Free energy of the four-state Potts antiferromagnet on the pyrochlore lattice

The infinite pyrochlore lattice has sites A, B, C and D in each cell (x,y,z). The bonds are A–B, A–B(−1,0,0), A–C, A–C(0,−1,0), A–D, A–D(0,0,−1), B–C, B–C(1,−1,0), B–D, B–D(1,0,−1), C–D, C–D(0,1,−1) and their translates, where a bare letter means cell 0. Each site has one of the colours a, b, c, d, and δᵢⱼ is 1 for equal colours and 0 otherwise. The Boltzmann weight has a factor (1/3)^δᵢⱼ for each bond. Z sums these weights on a box of N sites with free boundaries. Bound p = lim (ln Z)/N, which is −βf per site.

Bounds are rounded outwards (lower ones down, upper ones up). Gaps and percentages come from the printed numbers.

The best product state found is uniform. By Gibbs–Bogoliubov, p is at least any state's entropy plus its mean log weight, here ln 4 + (3/4) ln(1/3), so p ≥ 0.5623.

Order the sites by z, then y, then x, then letter, and write the weight as a product of one factor W per site, which depends on that site and on a few earlier ones, its shield. Summing over the last site turns its W into a number R(shield), and so on backwards, so each site multiplies Z by between min R and max R. Moving a positive factor from some sites in one W to their translates in another leaves p unchanged, and can make R more even. Each site is numbered 0, and its shield 1, 2, … is the first k of its list.
A: B(−1,0,0), C(0,−1,0), D(0,0,−1), D(0,1,−1), C(1,−1,0), D(1,0,−1), D(1,1,−1), D(−1,0,0)
B: A, C(1,−1,0), D(1,0,−1), D(0,1,−1), D(1,1,−1), C(2,−1,0), D(2,0,−1), D(1,−1,0)
C: B, A, D(0,1,−1), D(0,2,−1), D(−1,2,−1), D(1,1,−1), C(−1,0,0), D(−1,1,−1)
D: C, B, A, D(−1,0,0), D(1,−1,0), D(0,−1,0), D(1,1,−1), D(2,−1,0)
Shield states are listed up to permuting the colours.

With nothing moved, only the sites that interact with site 0 matter.
A: W = (1/3)^(δ₀₁ + δ₀₂ + δ₀₃), so R(aaa) = 1/27 + 3 = 82/27, R(aab) = R(aba) = R(abb) = 1/9 + 1/3 + 2 = 22/9, R(abc) = 3×1/3 + 1 = 2.
B: W = (1/3)^(δ₀₁ + δ₀₂ + δ₀₃), so R(aaa) = 1/27 + 3 = 82/27, R(aab) = R(aba) = R(abb) = 1/9 + 1/3 + 2 = 22/9, R(abc) = 3×1/3 + 1 = 2.
C: W = (1/3)^(δ₀₁ + δ₀₂ + δ₀₃), so R(aaa) = 1/27 + 3 = 82/27, R(aab) = R(aba) = R(abb) = 1/9 + 1/3 + 2 = 22/9, R(abc) = 3×1/3 + 1 = 2.
D: W = (1/3)^(δ₀₁ + δ₀₂ + δ₀₃), so R(aaa) = 1/27 + 3 = 82/27, R(aab) = R(aba) = R(abb) = 1/9 + 1/3 + 2 = 22/9, R(abc) = 3×1/3 + 1 = 2.
Hence 2 × 2 × 2 × 2 ≤ e^(4p) ≤ 82/27 × 82/27 × 82/27 × 82/27, and 0.693 ≤ p ≤ 1.111.

At k = 3, move factors from 1,2 of A to 0,2 of B; 1,3 of A to 0,3 of B; 2,3 of A to 0,3 of C; 2,3 of B to 0,3 of C; 1,2 of C to 0,1 of B; 2,3 of D to 0,1 of B; 1,2 of D to 0,1 of C and 1,3 of D to 0,2 of C.
A: W = (1/3)^(δ₀₁ + δ₀₂ + δ₀₃) · (7/8)^(δ₁₂ + δ₁₃ + δ₂₃), so R(aaa) = 0.025 + 3×0.670 = 2.035, R(aab) = R(aba) = R(abb) = 0.097 + 0.292 + 2×0.875 = 2.139, R(abc) = 3×0.3333 + 1 ≈ 2.000.
B: W = (1/3)^(δ₀₁ + δ₀₂ + δ₀₃) · (8/7)^(δ₀₁ + δ₀₂ + δ₀₃) · (5/6)^(−δ₀₁ + δ₂₃), so R(aaa) = 0.0553 + 3×0.8333 ≈ 2.555, R(aab) = R(aba) = 0.174 + 0.381 + 2 = 2.555, R(abb) = 0.3810 + 0.1209 + 2×0.8333 ≈ 2.169, R(abc) = 0.457 + 2×0.381 + 1 = 2.219.
C: W = (1/3)^(δ₀₁ + δ₀₂ + δ₀₃) · (8/7)^(δ₀₁ + δ₀₂ + δ₀₃) · (6/5)^(δ₀₃ − δ₁₂), so R(aaa) = 0.0553 + 3×0.8333 ≈ 2.555, R(aab) = 0.1209 + 0.3810 + 2×0.8333 ≈ 2.169, R(aba) = R(abb) = 0.174 + 0.381 + 2 = 2.555, R(abc) = 2×0.381 + 0.457 + 1 = 2.219.
D: W = (1/3)^(δ₀₁ + δ₀₂ + δ₀₃) · (7/8)^(δ₁₂ + δ₁₃ + δ₂₃), so R(aaa) = 0.025 + 3×0.670 = 2.035, R(aab) = R(aba) = R(abb) = 0.097 + 0.292 + 2×0.875 = 2.139, R(abc) = 3×0.3333 + 1 ≈ 2.000.
Hence, rounding outwards, 2.000 × 2.168 × 2.168 × 2.000 ≤ e^(4p) ≤ 2.139 × 2.556 × 2.556 × 2.139, and 0.733 ≤ p ≤ 0.850.

Next, arbitrary moved factors are optimized for each side separately, the lower one by a local search. The upper bound is then the Markov entropy decomposition, which replaces the entropy per site by that of a site given its shield. Gaps are relative to Δ = p − 0.5623, the gain over uniformly random states, which is 0.228 at the midpoint of the best bounds.
k | shield states | p ≥ | p ≤ | gap/Δ | time
3 | 20 | 0.758 | 0.825 | 29% | 0.1 s
4 | 60 | 0.767 | 0.814 | 21% | 0.1 s
5 | 204 | 0.773 | 0.812 | 17% | 0.2 s
6 | 748 | 0.780 | 0.799 | 8.3% | 0.4 s
7 | 2,860 | 0.783 | 0.796 | 5.7% | 1 s
8 | 11,180 | 0.7860 | 0.7944 | 3.7% | 8 s

The Bethe approximation, 0.8393, lies 20% of Δ above the best upper bound. At k = 5, the upper bound is 1.111 with nothing moved, no better with one-site factors, 0.814 with pairs and 0.812 with triples, as with all factors.

The local distribution that attains the k = 8 upper bound has, uncertified, ⟨δᵢⱼ⟩ = 0.129, against 0.250 in the product state. With the weight (1/3)^(δᵢⱼ) changed to w^(δᵢⱼ), the bounds on p are these.
w | product state ≥ | k = 5 ≥ | k = 5 ≤
1/8 | 0.053 | 0.433 | 0.539
1/5 | 0.179 | 0.578 | 0.649
1/4 | 0.346 | 0.658 | 0.714
1/3 | 0.562 | 0.773 | 0.812
2/5 | 0.699 | 0.853 | 0.882
1/2 | 0.866 | 0.961 | 0.980
2/3 | 1.082 | 1.1183 | 1.1257